The best order of 9 unequal ions in a linear harmonic trap

9 classical particles move on the x axis: 6 of kind A (charge q = 3, trap energy 1.5x²), 2 of kind B (charge q = 4, trap energy 2x²) and 1 of kind C (charge q = 9, trap energy 4.5x²). A pair at distance r adds qq′/r. Find the order in the ground state, and enclose its energy E₀.

Bounds, including the cost of other orders, are rounded outwards (lower ones down, upper ones up), and the closest rival's energy down and its slack up. Percentages come from the printed bounds.

Clusters first. Write each trap energy as kx²/2. The k total 35, so Lagrange's identity bounds the trap energy below by Σ_pairs kk′r²/70, and each pair can be minimized alone.
pair | number | energy | best r | minimum
AA | 15 | (9/70)r² + 9/r | 3.271 | 4.1271
AB | 12 | (6/35)r² + 12/r | 3.271 | 5.5028
AC | 6 | (27/70)r² + 27/r | 3.271 | 12.3813
BB | 1 | (8/35)r² + 16/r | 3.271 | 7.3371
BC | 2 | (18/35)r² + 36/r | 3.271 | 16.5084
So E₀ ≥ 242.58. The sum of a triple's three such pair energies has the minimum (certified as below) AAA 13.814 (×20), ABA 16.750 (×30), ACA 30.968 (×15), ABB 20.371 (×6), ACB 37.062 (×12), BCB 43.783 (×1). Each pair lies in 7 triples, and dividing the total by 7 gives E₀ ≥ 264.86. The 126 clusters of 4, divided by 21, give 284.39. The 126 clusters of 5, divided by 35, give 299.25.

In a fixed order each pair energy is convex in x′ − x, so it lies above its tangent at trial positions, a constant force qq′/r². The particles then decouple. With G the net force on one from the others, minimizing kx²/2 − Gx gives E ≥ E_trial − Σ (kx − G)²/(2k) for that whole order. Take AAABCBAAA at −4.383, −3.282, −2.345, −1.376, 0, 1.376, 2.345, 3.282, 4.383. For each later particle, a row gives the distance, the pair energy and the force on that particle.
A₁ | 1.101, 8.1743869, 7.4245 | 2.038, 4.4160942, 2.1669 | 3.007, 3.9906884, 1.3271 | 4.383, 6.1601643, 1.4055 | 5.759, 2.0836951, 0.3618 | 6.728, 1.3376932, 0.1988 | 7.665, 1.1741683, 0.1532 | 8.766, 1.026694, 0.1171
A₂ | 0.937, 9.6051227, 10.2509 | 1.906, 6.2959077, 3.3032 | 3.282, 8.226691, 2.5066 | 4.658, 2.576213, 0.5531 | 5.627, 1.5994313, 0.2842 | 6.564, 1.3711152, 0.2089 | 7.665, 1.1741683, 0.1532
A₃ | 0.969, 12.3839009, 12.7801 | 2.345, 11.5138593, 4.91 | 3.721, 3.2249395, 0.8667 | 4.69, 1.9189765, 0.4092 | 5.627, 1.5994313, 0.2842 | 6.728, 1.3376932, 0.1988
B₄ | 1.376, 26.1627907, 19.0137 | 2.752, 5.8139535, 2.1126 | 3.721, 3.2249395, 0.8667 | 4.658, 2.576213, 0.5531 | 5.759, 2.0836951, 0.3618
C₅ | 1.376, 26.1627907, 19.0137 | 2.345, 11.5138593, 4.91 | 3.282, 8.226691, 2.5066 | 4.383, 6.1601643, 1.4055
B₆ | 0.969, 12.3839009, 12.7801 | 1.906, 6.2959077, 3.3032 | 3.007, 3.9906884, 1.3271
A₇ | 0.937, 9.6051227, 10.2509 | 2.038, 4.4160942, 2.1669
A₈ | 1.101, 8.1743869, 7.4245
particle | G | kx | slack
A₁ | −13.1549 | −13.149 | 5.8×10⁻⁶
A₂ | −9.8356 | −9.846 | 1.8×10⁻⁵
A₃ | −7.0312 | −7.035 | 2.4×10⁻⁶
B₄ | −5.4975 | −5.504 | 5.3×10⁻⁶
C₅ | 0 | 0 | 0
B₆ | 5.4975 | 5.504 | 5.3×10⁻⁶
A₇ | 7.0312 | 7.035 | 2.4×10⁻⁶
A₈ | 9.8356 | 9.846 | 1.8×10⁻⁵
A₉ | 13.1549 | 13.149 | 5.8×10⁻⁶
The rows' pair energies sum to 28.3635844 + 30.8486492 + 31.9788007 + 39.8615918 + 52.0635053 + 22.670497 + 14.0212169 + 8.1743869, and the trap adds 114.0172180. The minimum for AAABCBAAA is therefore in [341.99938, 341.99946].

trial for AAABCBAAA | lower | upper | gap/E₀
equal spacing 1.1 from −4.4, matched to the equilibrium | 266 | 347 | 24%
equilibrium rounded to 0.1 | 334.8 | 342.3 | 2.2%
equilibrium rounded to 0.01 | 341.918 | 342.003 | 0.025%
equilibrium rounded to 0.001 | 341.999386 | 341.999451 | 1.9×10⁻⁵%
Measured from the final upper bound, the cluster bounds leave 29%, 23%, 17% and 12%.

The closest rival, AAABCABAA, taken at −4.385, −3.283, −2.347, −1.379, −0.005, 1.263, 2.226, 3.264, 4.372, has the unbalanced forces 0.0138, −0.0301, 0.002, 0.0218, −0.0048, 0.0126, 0.0004, −0.0049, −0.0058, so it can't go below its energy less its slack, 342.0707 − 0.0003 = 342.0704. Certifying all 128 orders (up to reflection) at their equilibria, in interval arithmetic, took 0.4 s. The table has the lowest 14 and the highest two.
rank | order | spacings | E, at least
1 | AAABCBAAA | 1.10, 0.94, 0.97, 1.38, 1.38, 0.97, 0.94, 1.10 | 341.999443
2 | AAABCABAA | 1.10, 0.94, 0.97, 1.37, 1.27, 0.96, 1.04, 1.11 | 342.0707
3 | AAAACBBAA | 1.10, 0.93, 0.88, 1.27, 1.37, 1.06, 1.04, 1.11 | 342.0876
4 | AABACABAA | 1.11, 1.04, 0.96, 1.27, 1.27, 0.96, 1.04, 1.11 | 342.143
5 | AAABBCAAA | 1.10, 0.93, 0.95, 1.01, 1.36, 1.34, 0.96, 1.11 | 342.430
6 | AAAACBABA | 1.10, 0.93, 0.88, 1.27, 1.36, 0.96, 1.01, 1.22 | 342.436
7 | AAABCAABA | 1.10, 0.94, 0.97, 1.37, 1.26, 0.87, 1.01, 1.22 | 342.442
8 | AAABACBAA | 1.09, 0.93, 0.95, 0.92, 1.25, 1.43, 1.06, 1.12 | 342.496
9 | AAAACABBA | 1.10, 0.93, 0.88, 1.27, 1.26, 0.95, 1.12, 1.23 | 342.502
10 | AABACAABA | 1.11, 1.04, 0.96, 1.27, 1.26, 0.86, 1.01, 1.22 | 342.516
11 | AAAABCBAA | 1.09, 0.92, 0.85, 0.92, 1.35, 1.43, 1.06, 1.12 | 342.546
12 | AAACABBAA | 1.11, 0.96, 1.33, 1.25, 0.92, 1.03, 1.03, 1.10 | 342.569
13 | AAACBABAA | 1.11, 0.96, 1.33, 1.35, 0.92, 0.94, 1.03, 1.10 | 342.610
14 | AABAACBAA | 1.10, 1.03, 0.93, 0.83, 1.24, 1.43, 1.06, 1.12 | 342.700
127 | BAAAAAABC | 1.13, 0.88, 0.81, 0.78, 0.77, 0.78, 0.90, 1.47 | 353.08
128 | BBAAAAAAC | 1.25, 0.96, 0.80, 0.77, 0.77, 0.78, 0.82, 1.35 | 353.37
The first equilibrium's energy is at most 341.999444. So 341.999443 ≤ E₀ ≤ 341.999444, and the ground state is AAABCBAAA. Any inequivalent order costs at least 0.071 more, about 0.021% of E₀.